Young-diagram inequalities for an SU(4) strip with three sites, one triangle and three squares per cell

For each n ∈ ℤ, the sites aₙ, bₙ and cₙ have four states (colours), P swaps two sites, and

H = Σₙ [P(aₙ, bₙ) + P(aₙ, cₙ) + P(cₙ, aₙ₊₁) + P(aₙ, bₙ₊₁) + P(bₙ, aₙ₊₁) + P(cₙ, cₙ₊₁)].

Bound the ground-state energy per cell, e, in exact rationals.

Bounds are rounded outwards (lower ones down, upper ones up). The gap and percentages come from the printed bounds.

Averaged over n, let x = ⟨P(aₙ, bₙ)⟩, y = ⟨P(aₙ, cₙ) + P(cₙ, aₙ₊₁)⟩/2, z = ⟨P(aₙ, bₙ₊₁) + P(bₙ, aₙ₊₁)⟩/2 and u = ⟨P(cₙ, cₙ₊₁)⟩, so that e = x + 2y + 2z + u. A block here is two groups of sites, with one coupling inside each and one between them. The sum P(A) of all swaps in a group equals Σ(column − row) over the boxes of its Young diagram, which has at most four rows and is written by row lengths. The swaps across are P(A; B) = P(A ∪ B) − P(A) − P(B), and α⊗β → γ gives the diagrams of A, B and A ∪ B. A block's lowest level, averaged over its images under the lattice's symmetries, is a linear inequality on the means, and a linear program combines these.

Single bonds give x ≥ −1, y ≥ −1, z ≥ −1 and u ≥ −1, so e ≥ −1 − 2 − 2 − 1 = −6. Such blocks of three or four gain nothing in x, y, z and u alone.

Blocks of five sites:
- P(b₁, c₁, b₂; a₁, a₂) is least for [21]⊗[11] → [2111], at −5 − 0 + 1 = −4, so x + y + z ≥ −2 (the last optimum had −3).
- P(c₁, a₂, a₃, c₃; c₂) is least for [211]⊗[1] → [2111], at −5 + 2 = −3, so y + u ≥ −3/2 (was −2).
Then e = (x + y + z) + (y + u) + z ≥ −2 − 3/2 − 1 = −9/2 = −4.5. An optimal point is x = −1/2, y = −1/2, z = −1, u = −1.

Blocks of six sites:
- P(b₁, c₁, b₂, c₂, b₃; a₂) is least for [221]⊗[1] → [2211], at −5 + 2 = −3, tied with [311]⊗[1] → [3111], so x + 2y + 2z ≥ −3 (was −7/2).
Then e = (x + 2y + 2z) + u ≥ −3 − 1 = −4. An optimal point is x = −1, y = 0, z = −1, u = −1.

All two-group blocks of up to six among nine consecutive sites (ordered a₁, b₁, c₁, a₂, …), with 16 unknowns, give e ≥ −3.9786 from 14 inequalities, a separate certificate that is not printed.

From above, take products of antisymmetrized blocks. A swap is −1 inside one, and between blocks its mean is the chance of equal colours. Periods of 1, 2, 3 and 4 cells were searched.
- Single sites, repeated every two cells: give colour 1 to a₁, a₂, colour 2 to b₁, c₁, b₂ and colour 3 to c₂. Then x = 0, y = 0, z = 0 and u = 0, so e ≤ 0.
- Pairs, repeated every four cells: antisymmetrize a₁b₂ in colours {1, 2}, b₁a₂ in colours {3, 4}, c₁c₂ in colours {1, 2}, a₃b₄ in colours {3, 4}, b₃a₄ in colours {1, 2} and c₃c₄ in colours {3, 4}. Then x = 0, y = (6×0 + 2×1/2)/8 = 1/8, z = (−4×1 + 4×0)/8 = −1/2 and u = (−2×1 + 2×0)/4 = −1/2, so e ≤ −5/4 = −1.25.
- Up to four sites, repeated every four cells: antisymmetrize a₁b₁c₁a₂ in a singlet, b₂c₂a₃b₃ in a singlet and c₃a₄b₄c₄ in a singlet. Then x = (−3×1 + 1/4)/4 = −11/16, y = (−5×1 + 3×1/4)/8 = −17/32, z = (−2×1 + 6×1/4)/8 = −1/16 and u = (3×1/4 − 1)/4 = −1/16, so e ≤ −31/16 = −1.9375.

Numerically, weighted clusters of 8 sites certify e ≥ −3.633 (0.9 s for the best cluster tried), and a matrix-product state of bond dimension 32 certifies e ≤ −2.715 (13 s). The gap between the rational bounds −3.9786 (from all two-group blocks) and −31/16 is 2.04, about 48% of the best upper bound's depth below the infinite-temperature energy of 1.5.

The matrix-product state has x = −0.331, y = −0.514, z = −0.461 and u = −0.434 (uncertified).